TM gap above band 3 of a hexagonal photonic crystal of round rods, with plane group p31m

Light in the plane of an infinite crystal obeys −∇²E = (2πν)² εE, for the field perpendicular to the plane, where ν is 1 over the vacuum wavelength. The cell is spanned by two unit vectors 120° apart. With centres in fractional coordinates, ε = 16 in discs of radius 0.08 centred at (0, 3/4), (1/4, 1/4) and (3/4, 0); ε = 16 in discs of radius 0.12 centred at (0, 0.4), (0.4, 0) and (0.6, 0.6); and ε = 2 elsewhere. Bound max ν₃(k) and min ν₄(k) over the Brillouin zone.

Bounds, including that on |k|, are rounded outwards (lower ones down, upper ones up). So are the percentages that bound gap/midgap, which come from the printed bounds on ν.

Wave vectors are listed in the reciprocal basis, so exp(2πi G·r) is periodic for integers G = (h, j), and |G|² = (4/3)[h² + hj + j²]. The discs fill f = 3×π×0.08²/(√3/2) ≈ 0.06965 and 3×π×0.12²/(√3/2) ≈ 0.1567 of the cell. So ε has mean 5.169 and Fourier coefficients 14 × Σ f F S, where F = 2J₁(x)/x at x = 2π|G| × radius, and S is the mean of exp(−2πi G·r) over the centres. These are the first few, with each entry calculated from unrounded values:

G | G² | x | F | S | coefficient
(1, 0) | 4/3 | 0.58, 0.87 | 0.958, 0.908 | 0.333, −0.206 | −0.099
(1, 1) | 4 | 1.01, 1.51 | 0.879, 0.741 | −0.333 + 0.667i, −0.436 − 0.709i | −0.995 − 0.582i
(2, 0) | 16/3 | 1.16, 1.74 | 0.841, 0.666 | −0.333, 0.539 | 0.515
(2, 1) | 28/3 | 1.54, 2.30 | 0.733, 0.468 | −0.333 + 0.667i, −0.064 + 0.438i | −0.304 + 0.926i
(3, 0) | 12 | 1.74, 2.61 | 0.666, 0.358 | 0.333, 0.539 | 0.640
(2, 2) | 16 | 2.01, 3.02 | 0.573, 0.221 | −0.333, −0.064 + 0.438i | −0.217 + 0.212i
(3, 1) | 52/3 | 2.09, 3.14 | 0.544, 0.182 | 0.333, −0.436 − 0.709i | 0.003 − 0.283i

Write [g] for a function's matrix in the kept plane waves. Ritz's method, with [ε], gives upper bounds. By Cauchy–Schwarz, multiplication by a positive g is at least the operator that is [1/g]⁻¹ on those waves and 0 on the rest. Apply that to g = c − ε, with a constant c > 16. The omitted waves then decouple and see ε = c. So replacing [ε] by c − [1/g]⁻¹ gives lower bounds, so long as each omitted wave has |k + G|² ≥ cν².

Symmetry and time reversal leave 1/12 of the zone, a triangle with corners Γ = (0, 0), M = (1/2, 0) and K = (1/3, 1/3). There |k| ≤ 0.667, so c = (least omitted |G| − 0.667)²/0.52², rounded down, serves up to ν = 0.52. Where a coarse search puts the edges:

waves | next G² | c | ν₃ at Γ | ν₄ at M | time
13 | 16/3 | 9.97 | ≤ 0.419, no lower bound | ≤ 0.481, no lower bound | 6 ms
43 | 52/3 | 45.2 | [0.3909, 0.3990] | [0.438, 0.458] | 17 ms
121 | 48 | 144 | [0.3967, 0.3983] | [0.4502, 0.4523] | 87 ms
349 | 388/3 | 423 | [0.39772, 0.39799] | [0.45158, 0.45200] | 1.2 s

With 349 waves, the symmetry points and corners have:

k | vacuum ν² | ν₃ | ν₄
Γ | 0, 4/3 (×6) | [0.397, 0.398] | [0.483, 0.484]
M | 1/3 (×2), 1 (×2) | [0.371, 0.372] | [0.451, 0.452]
K | 4/9 (×3), 16/9 (×3) | [0.287, 0.288] | [0.483, 0.484]

The quadratic form is convex in k. So on a triangle, the top Ritz value in the centre's three lowest states is greatest at a corner, and bounds ν₃ from above. Five triangles give ν₃ ≤ 0.4048:

corners | its ν there
Γ, (1/8, 0), (1/12, 1/12) | 0.4048, 0.3935, 0.3912
(1/12, 1/12), (1/4, 0), (1/6, 1/6) | 0.3925, 0.3890, 0.3640
(1/8, 0), (1/4, 0), (1/12, 1/12) | 0.3936, 0.3841, 0.3908
(1/6, 1/6), M, K | 0.3652, 0.3929, 0.2947
(1/4, 0), M, (1/6, 1/6) | 0.3871, 0.3766, 0.3671

For ν₄, take the lower-bound form, replace it by its tangent in k at the centre, and add a large penalty, of rank three, on its own three lowest states there. The least eigenvalue is then at most ν₄², and concave in k, so it's least at a corner. Five triangles give ν₄ ≥ 0.4407:

corners | its ν there
Γ, (1/4, 0), (1/6, 1/6) | 0.4661, 0.4577, 0.4600
(1/6, 1/6), (1/3, 1/12), K | 0.4655, 0.4549, 0.4764
(1/4, 0), M, (1/6, 1/6) | 0.4575, 0.4407, 0.4625
(1/3, 1/12), (5/12, 1/6), K | 0.4531, 0.4698, 0.4795
(1/3, 1/12), M, (5/12, 1/6) | 0.4585, 0.4439, 0.4660

Now bisect the worst cell repeatedly, each half keeping its parent's bound if that is better.

triangles | max ν₃ ≤ | min ν₄ ≥ | gap/midgap ≥ | time
1 + 1 | 0.4586 | 0.4310 | not proved | 0.4 s
5 + 5 | 0.4048 | 0.4407 | 8.4% | 2.5 s
20 + 20 | 0.3980 | 0.4513 | 12.5% | 9.2 s
20 + 80 | 0.3980 | 0.4515 | 12.5% | 30 s

So 0.3980 < ν < 0.4515 has no TM mode. Conversely ν₃ ≥ 0.39772 at Γ and ν₄ ≤ 0.4520 at M, which encloses both edges and limits the ratio to 12.8%. Before rounding, the cutoff's uncertainty in those two levels makes up nearly all of the enclosures' combined width. Those two Ritz states hold 90% and 76% of their electric energy where ε = 16.

TE modes fill this gap: band 2 runs from below 0.342 at M to above 0.519 at Γ.

With 151 waves and other sizes:

radius | max ν₃ | min ν₄
0.065, 0.105 | [0.425, 0.428] | [0.494, 0.498]
0.075, 0.115 | [0.405, 0.408] | [0.463, 0.467]
0.085, 0.125 | [0.388, 0.390] | [0.436, 0.439]
0.095, 0.135 | [0.373, 0.375] | [0.411, 0.415]

Raising ε anywhere lowers every frequency, so 0.408 < ν < 0.436 stays free of TM modes even if each radius errs independently by up to 0.005.